Mean-field theory and entanglement in the transverse-field Ising model on a star with four arms

Each site has a spin ½ with Pauli matrices X, Y, Z, and a string is a product of these. Is the lowest energy of a product of single-site states also a lower bound on the lowest eigenvalue E₀?
  (a) H = 2Z₁Z₂ + 2Z₁Z₃ + 2Z₁Z₄ + 2Z₁Z₅ − X₁ − 3X₂ − 3X₃ − 3X₄ − 3X₅
  (b) H = −2Z₁Z₂ − 2Z₁Z₃ − 3Z₁Z₄ − 3Z₁Z₅ − 3X₁ − 3X₂ − 3X₃ − 3X₄ − 3X₅

Bounds are rounded outwards (lower ones down, upper ones up). Percentages come from the rounded numbers as printed.

(a) Such a product, with Bloch vectors (xᵢ, yᵢ, zᵢ), has the energy E = 2z₁z₂ + 2z₁z₃ + 2z₁z₄ + 2z₁z₅ − x₁ − 3x₂ − 3x₃ − 3x₄ − 3x₅. Each vector has length at most 1, so with one Lagrange multiplier for each site,
  L = (14/3)(x₁² + z₁²) + (11/3)(x₂² + z₂²) + (11/3)(x₃² + z₃²) + (11/3)(x₄² + z₄²) + (11/3)(x₅² + z₅²) ≤ 58/3,
and completing the squares gives
  2E + L + 1545/154 = (1/33)(11x₂ − 9)² + (1/33)(11x₃ − 9)² + (1/33)(11x₄ − 9)² + (1/33)(11x₅ − 9)² + (1/33)(6z₁ + 11z₂)² + (1/33)(6z₁ + 11z₃)² + (1/33)(6z₁ + 11z₄)² + (1/33)(6z₁ + 11z₅)² + (10/33)z₁² + (1/42)(14x₁ − 3)².
So every product of single-site states, and every mixture of them, has E ≥ −(58/3 + 1545/154)/2 ≥ −14.6830.

Now allow entanglement, and start from the state with X₁ = X₂ = X₃ = X₄ = X₅ = 1. With c = cos θ and s = sin θ, U = exp(iθG/2) has U†PU = cP + i·sPG if P anticommutes with G. Apply U in turn for
  G = Y₁Z₂, c₁ = 15/17, s₁ = −8/17
  G = Z₁Y₅, c₂ = 15/17, s₂ = −8/17
  G = Z₁Y₃, c₃ = 15/17, s₃ = −8/17
  G = Z₁Y₄, c₄ = 15/17, s₄ = −8/17
Only products of the fixed strings have nonzero means in the starting state, so ⟨Z₁Z₂⟩ = s₁ = −8/17, ⟨Z₁Z₃⟩ = s₃ = −8/17, ⟨Z₁Z₄⟩ = s₄ = −8/17, ⟨Z₁Z₅⟩ = s₂ = −8/17, ⟨X₁⟩ = c₁c₂c₃c₄ = 50625/83521, ⟨X₂⟩ = c₁ = 15/17, ⟨X₃⟩ = c₃ = 15/17, ⟨X₄⟩ = c₄ = 15/17, ⟨X₅⟩ = c₂ = 15/17. This gives ⟨H⟩ = 2·(−8/17) + 2·(−8/17) + 2·(−8/17) + 2·(−8/17) − 50625/83521 − 3·(15/17) − 3·(15/17) − 3·(15/17) − 3·(15/17) ≤ −14.9590. That is 1.9% deeper than the bound on products. So mean-field theory gives no lower bound, and every ground state is entangled.

On any set of mutually anticommuting strings P, Σ⟨P⟩² ≤ 1, because the operator Σ⟨P⟩P has the mean Σ⟨P⟩² and squares to that same number. These inequalities can be added with weights. The weighted sets
  1 × {Z₁Z₂, X₁}
  11 × {Z₁Z₂, X₂}
  1 × {Z₁Z₃, X₁}
  11 × {Z₁Z₃, X₃}
  1 × {Z₁Z₄, X₁}
  11 × {Z₁Z₄, X₄}
  1 × {Z₁Z₅, X₁}
  11 × {Z₁Z₅, X₅}
add up to 12⟨Z₁Z₂⟩² + 12⟨Z₁Z₃⟩² + 12⟨Z₁Z₄⟩² + 12⟨Z₁Z₅⟩² + 4⟨X₁⟩² + 11⟨X₂⟩² + 11⟨X₃⟩² + 11⟨X₄⟩² + 11⟨X₅⟩² ≤ 48. By Cauchy–Schwarz, with each squared coupling divided by its coefficient in that sum,
  ⟨H⟩² ≤ 48·(4/12 + 4/12 + 4/12 + 4/12 + 1/4 + 9/11 + 9/11 + 9/11 + 9/11) = 2564/11,
so all states have ⟨H⟩ ≥ −15.2674.

Hence −15.2674 ≤ E₀ ≤ −14.9590, a gap of 2.1% of the trial energy's depth below the spectrum's mean (at 0). Numerically (uncertified) E₀ ≈ −14.9738, so the lower bound has 95% of the slack.

(b) Here E = −2z₁z₂ − 2z₁z₃ − 3z₁z₄ − 3z₁z₅ − 3x₁ − 3x₂ − 3x₃ − 3x₄ − 3x₅. With
  L = 7(x₁² + z₁²) + (7/2)(x₂² + z₂²) + (7/2)(x₃² + z₃²) + (9/2)(x₄² + z₄²) + (9/2)(x₅² + z₅²) ≤ 23,
we have
  2E + L + 73/7 = (1/2)(3x₄ − 2)² + (1/2)(3x₅ − 2)² + (1/2)(−2z₁ + 3z₄)² + (1/2)(−2z₁ + 3z₅)² + (1/7)(7x₁ − 3)² + (1/14)(7x₂ − 6)² + (1/14)(7x₃ − 6)² + (1/14)(−4z₁ + 7z₂)² + (1/14)(−4z₁ + 7z₃)² + (5/7)z₁².
So every product of single-site states has E ≥ −(23 + 73/7)/2 = −117/7 ≥ −16.7143.

Now allow entanglement, and start from the state with X₁ = X₂ = X₃ = X₄ = X₅ = 1. Apply U in turn for
  G = Y₁Z₄, c₁ = 15/17, s₁ = 8/17
  G = Z₁Y₅, c₂ = 15/17, s₂ = 8/17
  G = Z₁Y₃, c₃ = 12/13, s₃ = 5/13
  G = Z₁Y₂, c₄ = 12/13, s₄ = 5/13
Then ⟨Z₁Z₂⟩ = s₄ = 5/13, ⟨Z₁Z₃⟩ = s₃ = 5/13, ⟨Z₁Z₄⟩ = s₁ = 8/17, ⟨Z₁Z₅⟩ = s₂ = 8/17, ⟨X₁⟩ = c₁c₂c₃c₄ = 32400/48841, ⟨X₂⟩ = c₄ = 12/13, ⟨X₃⟩ = c₃ = 12/13, ⟨X₄⟩ = c₁ = 15/17, ⟨X₅⟩ = c₂ = 15/17. This gives ⟨H⟩ = −2·(5/13) − 2·(5/13) − 3·(8/17) − 3·(8/17) − 3·(32400/48841) − 3·(12/13) − 3·(12/13) − 3·(15/17) − 3·(15/17) ≤ −17.1847. That is 2.8% deeper than the bound on products, so the ground state is entangled.

The weighted sets
  2 × {Z₁Z₂, X₂}
  2 × {Z₁Z₃, X₃}
  1 × {Z₁Z₄, X₁}
  2 × {Z₁Z₄, X₄}
  1 × {Z₁Z₅, X₁}
  2 × {Z₁Z₅, X₅}
add up to 2⟨Z₁Z₂⟩² + 2⟨Z₁Z₃⟩² + 3⟨Z₁Z₄⟩² + 3⟨Z₁Z₅⟩² + 2⟨X₁⟩² + 2⟨X₂⟩² + 2⟨X₃⟩² + 2⟨X₄⟩² + 2⟨X₅⟩² ≤ 10. By Cauchy–Schwarz,
  ⟨H⟩² ≤ 10·(4/2 + 4/2 + 9/3 + 9/3 + 9/2 + 9/2 + 9/2 + 9/2 + 9/2) = 325,
so all states have ⟨H⟩ ≥ −5√13 ≥ −18.0278.

Hence −18.0278 ≤ E₀ ≤ −17.1847, a gap of 4.9% of the trial energy's depth below the spectrum's mean (at 0). Numerically E₀ ≈ −17.2817, so the lower bound has 88% of the slack.